A lower bound from overlapping impurity models for the dication of pyrene in the Hubbard model

The neutral parent is C₁₆H₁₀, with the SMILES c1cc2ccc3cccc4ccc(c1)c2c34. Its 16 carbons, numbered in that order, have one π orbital each, and the 19 bonds are 1–2–…–14, 15–16, 1–14, 3–15, 6–16, 10–16 and 13–15. The Hamiltonian is H = −t Σ hᵢⱼ + U Σ nᵢ↑nᵢ↓, where hᵢⱼ = Σσ (c†ᵢσ cⱼσ + h.c.) hops along a bond. Here t = 1 and U = 1, so energies are in units of t.

We bound E₀, the lowest energy of this finite lattice model with 14 π electrons, by writing H as small impurity models plus free electrons.

Bounds are rounded outwards (lower ones down, upper ones up). Gaps and their percentages come from the printed numbers.

The Hückel levels are ±2.532, ±2, ±1.802, ±1.347, ±1.247, ±1, ±0.879 and ±0.445, so 14 free electrons close a shell below a gap of 0.434. The best determinant found gives −18.516 and a matrix-product state of bond dimension 320 gives E₀ ≤ −18.742. The difference, 0.226, serves as the correlation energy.

Let P be the spin-summed density matrix of free electrons at a temperature τ. For τ = 0.3, the best of seven tried for single atoms, the chemical potential is −0.49 and the occupations, each rounded from its full value, are over 1.99, 1.99, 1.97, 1.89, 1.85, 1.69, 1.57, 0.92, 0.08, 0.02, 0.01 (×2) and under 0.01 (×4). In P, atom i is tied to just one other orbital, its bath fᵢ ∝ Σ Pᵢⱼcⱼ over j ≠ i. Since n↑n↓ = 0.5(n − 1)² + 0.5(n − 1), we take from H, for each atom, the two-orbital piece 0.5(nᵢ − 1)² − vΣσ(c†ᵢσfᵢσ + h.c.) + a(nᵢ − 1) + b(Σσ f†ᵢσfᵢσ − 1), with fᵢ normalized. What remains has no interaction, and the lowest energies of all the parts add up to a lower bound, although the fᵢ overlap. A piece's lowest energy is taken over all electron numbers. Below, fᵢ is row i of 100P, rounded and without its smallest entries, for the first of the equivalent atoms; v, a and b are tuned; and the slack is the piece's mean in the symmetry-averaged trial state less its bound.

atoms | fᵢ ∝ | v | a | b | energy ≥ | slack
1, 8 | 62c₂ + 62c₁₄ − 17c₁₅ − 8c₄ − 8c₁₂ + 5c₃ + 5c₁₃ + 4c₆ + 4c₁₀ − 4c₁₆ | 0.44 | 0.49 | 0.38 | −0.6686 | 0.029
2, 7, 9, 14 | 62c₁ + 53c₃ − 17c₁₃ + 12c₁₄ + 11c₄ − 9c₁₂ − 8c₅ − 6c₆ + 4c₁₁ − 4c₁₆ + 3c₁₀ + 3c₁₅ | 0.33 | 0.51 | 0.24 | −0.4807 | 0.024
3, 6, 10, 13 | 53c₂ + 53c₄ + 49c₁₅ − 17c₁₄ − 15c₆ + 7c₅ − 6c₇ + 5c₁ + 4c₈ − 4c₁₀ − 4c₁₁ − 4c₁₂ + 3c₉ + 3c₁₆ | 0.53 | 0.58 | 0.47 | −0.8426 | 0.026
4, 5, 11, 12 | 63c₅ + 53c₃ − 16c₁₆ + 11c₂ − 9c₁₄ − 8c₁ − 8c₇ + 7c₆ + 5c₁₁ + 4c₉ − 4c₁₀ − 4c₁₃ + 3c₁₂ + 3c₁₅ | 0.4 | 0.56 | 0.32 | −0.6106 | 0.028
15, 16 | 51c₁₆ + 49c₃ + 49c₁₃ − 17c₁ − 16c₅ − 16c₁₁ − 4c₇ − 4c₈ − 4c₉ + 3c₂ + 3c₄ + 3c₆ + 3c₁₀ + 3c₁₂ + 3c₁₄ | 0.53 | 0.55 | 0.49 | −0.8439 | 0.035

The 16 pieces add up to at least −10.7606. H's one-body matrix less theirs has eigenvalues e = −2.539, −2.014, −1.836, −1.370, −1.271, −1.058, −0.955, −0.953, −0.947, −0.937, −0.805, −0.497, −0.335, 0.057, 0.283 and 0.635, and the remainder is Σ e(n − 1) over those orbitals, plus (U/2)(14 − 16) = −1. With 14 electrons Σ e(n − 1) is at least −7.545, so E₀ ≥ −1 − 7.545 − 10.7606 = −19.3056. The 16 pieces' slacks add up to 0.440, which is 78% of the 0.5636 between this and the upper bound. The pieces take so much hopping that the gap at the Fermi level shrinks from 0.434 to almost nothing in the remainder.

With P unrounded, τ sets how far the baths reach. A piece can also be a bond with its baths (orthogonalized to it and each other), any one-body terms and tuned shares of U. Each bound is found and verified in about 0.1 s for atoms and 0.6 s for bonds, and gaps are shares of the correlation energy.

τ | neighbours' share of Σ Pᵢⱼ², i ≠ j | E₀ ≥ from 16 atoms | gap | E₀ ≥ from 19 bonds | gap
0.1 | 83% | −19.451 | 314% | −18.967 | 100%
0.2 | 88% | −19.325 | 258% | −19.039 | 131%
0.3 | 91% | −19.259 | 229% | −19.044 | 134%
0.5 | 94% | −19.352 | 270% | −19.064 | 142%
0.7 | 97% | −19.477 | 325% | −19.100 | 158%
1 | 99% | −19.619 | 388% | −19.146 | 179%
2 | 99.8% | −19.789 | 463% | −19.217 | 210%

At τ = 0.1, the 28 connected triples with their baths (up to six orbitals, 36 s) give E₀ ≥ −18.829, a gap of 38%. Without baths, the bounds and gaps are −21.616 (1272%) for atoms, −20.896 (953%) for bonds, −20.041 (575%) for triples and −19.481 (327%) for connected sets of four. At best, −18.829 ≤ E₀ ≤ −18.742. At other U, the best of those temperatures give:

U | best determinant | E₀ ≤ | τ | E₀ ≥ from atoms | gap | τ | E₀ ≥ from bonds | gap
2 | −15.428 | −16.338 | 0.5 | −17.664 | 146% | 0.5 | −17.076 | 81%
4 | −10.322 | −12.810 | 1 | −15.560 | 111% | 1 | −14.299 | 60%
8 | −6.723 | −9.303 | 2 | −13.712 | 171% | 1 | −11.637 | 90%